Lehmann's bounds on three ¹A′ levels of HeH₃³⁺ (T shape, R = 1.5 bohr)

Two electrons move in the continuum around fixed nuclei: He, H(2) and H(3) are each a distance R from H(1), with He and H(2) opposite and H(3) at right angles to them, where R = 1.5. In atomic units Ĥ = h₁ + h₂ + 1/r₁₂, with h = −∇²/2 − 1/r_H(1) − 2/r_He − 1/r_H(2) − 1/r_H(3). Energies omit the nuclear repulsion, 2·1/1.5 + 2/1.5 + 1/2.121 + 2/2.121 + 2/3 ≈ 4.748. The point group is Cs, with H(1) at (0.42, 0, 0), He at (−0.64, 1.06, 0), H(2) at (1.48, −1.06, 0) and H(3) at (−0.64, −1.06, 0). In the sector ¹A′ (totally symmetric), the levels are E₀ ≤ E₁ ≤ …, with each multiplet counted once. Enclose the lowest few together.

Energy bounds are rounded outwards (lower ones and ρ down, upper ones up), and certified gaps are rounded up. Heights above E₀ and their percentages come from the printed bounds.

The states of h below −0.66 are counted by the eigenvalues above 1 of its Birman–Schwinger kernel. Expanding that in 2024 Sturmians, with a bound on the rest, shows that eigenvalue number 28 is at most 0.978, so there are only 27: 18×a′ + 9×a″. Gaussian orbitals |i⟩ approximate those, and 7×a′ + 3×a″ more allow for correlation. Bounds on their residuals prove h ≥ Σ eᵢ|i⟩⟨i| − 0.66(1 − P), where P projects on all 37. These are the main ones used below, with their radius about the centre of charge, their mean inverse distance from each kind of centre (which shows where they sit) and their e:

orbital | √⟨r²⟩ | ⟨1/r_H(1)⟩ | ⟨1/r_He⟩ | ⟨1/r_H(2)⟩ | ⟨1/r_H(3)⟩ | e
1a′ | 1.31 | 0.86 | 1.77 | 0.39 | 0.56 | −3.585
2a′ | 1.44 | 1.05 | 0.86 | 0.72 | 0.79 | −2.740
3a′ | 1.74 | 0.73 | 0.52 | 0.59 | 0.96 | −2.110
4a′ | 2.1 | 0.79 | 0.56 | 0.94 | 0.50 | −1.790
5a′ | 2.6 | 0.50 | 0.57 | 0.37 | 0.41 | −1.461
6a′ | 2.4 | 0.47 | 0.58 | 0.39 | 0.57 | −1.397

Without repulsion a configuration has its bare energy, the sum of its e. A state with an electron outside P is only known to lie above −3.585 − 0.66 = −4.245, a ceiling on every bound from these orbitals. Bazley's projection restores part of the repulsion: by Cauchy–Schwarz, 1/r₁₂ is at least the operator that is (Q r₁₂ Q)⁻¹ on a set Q of configurations and 0 elsewhere, so that replacement lowers every level.

Alone in Q, a configuration is lifted by 1/⟨r₁₂⟩, which is less than its true ⟨1/r₁₂⟩, while the others stay at their bare energies. The lowest few are:

sector | configuration | bare | ⟨r₁₂⟩ | bare + 1/⟨r₁₂⟩ | ⟨1/r₁₂⟩
¹A′ | (1a′)² | −3.585 − 3.585 = −7.170 | 1.229 | −6.36 | 1.12
¹A′ | 1a′ 2a′ | −3.585 − 2.740 = −6.325 | 1.663 | −5.72 | 0.875
¹A′ | 1a′ 3a′ | −3.585 − 2.110 = −5.695 | 2.067 | −5.21 | 0.609
¹A′ | (2a′)² | −2.740 − 2.740 = −5.480 | 1.799 | −4.92 | 0.757
¹A′ | 1a′ 4a′ | −3.585 − 1.790 = −5.375 | 2.468 | −4.97 | 0.606
¹A′ | 1a′ 5a′ | −3.585 − 1.461 = −5.046 | 2.421 | −4.63 | 0.557
¹A′ | 1a′ 6a′ | −3.585 − 1.397 = −4.982 | 2.411 | −4.57 | 0.560

That projection supplies a ρ ≤ Eₙ. Take the lowest n Ritz functions ψ of K correlated Gaussians, with upper bounds λ and residuals r = (Ĥ − λ)ψ. If their matrix of (Ĥ − x)(Ĥ − ρ) has k negative eigenvalues, then at least k levels lie between x and ρ, so Eₙ₋ₖ > x. That is Lehmann's bound. Even with half its kinetic energy, h is certified to stay above −6.2. So with T the electrons' kinetic energy and any s > 0, Ĥ + c ≥ (T + s)/2 for c = 12.4 + s/2. Dividing the product by Ĥ + c gives a weighted bound, in which (ρ + c)μ takes the place of ‖r‖² when x is near λ, for a certified μ ≥ 2⟨r|(T + s)⁻¹|r⟩. For comparison, "one by one" estimates the gap from applying that to single functions from the top down, each taking as its ρ the better of the result for the level above and Bazley's bound on it.

¹A′ has 25·26/2 (a′⊗a′) + 12·13/2 (a″⊗a″) = 403 configurations. With Q made from the lowest orbitals:

orbitals | size of Q | E₀ ≥ | E₁ ≥ | E₂ ≥ | E₃ ≥
1 | 1 | −6.357 | −6.325 | −5.695 | −5.480
2 | 3 | −6.344 | −5.695 | −5.650 | −5.375
3 | 6 | −6.341 | −5.648 | −5.375 | −5.205
4 | 7 | −6.339 | −5.648 | −5.375 | −5.205
6 | 16 | −6.321 | −5.625 | −5.205 | −4.982
9 | 31 | −6.315 | −5.613 | −5.198 | −4.904
13 | 55 | −6.313 | −5.612 | −5.189 | −4.900
27 | 216 | −6.306 | −5.603 | −5.185 | −4.886
32 | 308 | −6.293 | −5.592 | −5.177 | −4.866
37 | 403 | −6.270 | −5.564 | −5.173 | −4.854

Take n = 3, ρ = −4.854, s = 2 and c = 13.4. In brackets is each Ritz value's gap to its weighted lower bound, with both rounded outwards:

K | λ₀ | λ₁ | λ₂ | seconds
12 | −6.174 (1.782) | −5.432 (1.443) | −5.074 (1.662) | 0.7
24 | −6.208 (0.448) | −5.479 (0.937) | −5.114 (1.009) | 1.6
48 | −6.219 (0.068) | −5.500 (0.159) | −5.140 (0.423) | 4.0
96 | −6.222 (0.014) | −5.504 (0.040) | −5.146 (0.097) | 11
192 | −6.2233 (0.0021) | −5.5059 (0.0064) | −5.147 (0.019) | 37
384 | −6.22344 (0.00029) | −5.5061 (0.0011) | −5.1475 (0.0027) | 150

At K = 384, the certified gaps compare with the estimates from the matrix's diagonal alone:

level | ‖r‖²/(ρ − λ) | unweighted gap | μ(ρ + c)/(ρ − λ) | weighted gap | one by one
E₀ | 0.204/1.36944 ≈ 0.15 | 0.16 | 4.60×10⁻⁵·8.546/1.36944 ≈ 0.00029 | 0.00029 | 0.00051
E₁ | 0.221/0.6521 ≈ 0.34 | 0.34 | 7.66×10⁻⁵·8.546/0.6521 ≈ 0.0010 | 0.0011 | 0.0018
E₂ | 0.195/0.2935 ≈ 0.66 | 0.67 | 8.71×10⁻⁵·8.546/0.2935 ≈ 0.0025 | 0.0027 | 0.0025

level | leading configurations (uncertified) | best enclosure | height above E₀
E₀ | (1a′)² 86%, 1a′ 2a′ 10% | [−6.22373, −6.22344] | —
E₁ | 1a′ 2a′ 77%, (1a′)² 9% | [−5.5072, −5.5061] | [0.71624, 0.71763] (±0.097%)
E₂ | 1a′ 3a′ 92% | [−5.1502, −5.1475] | [1.07324, 1.07623] (±0.14%)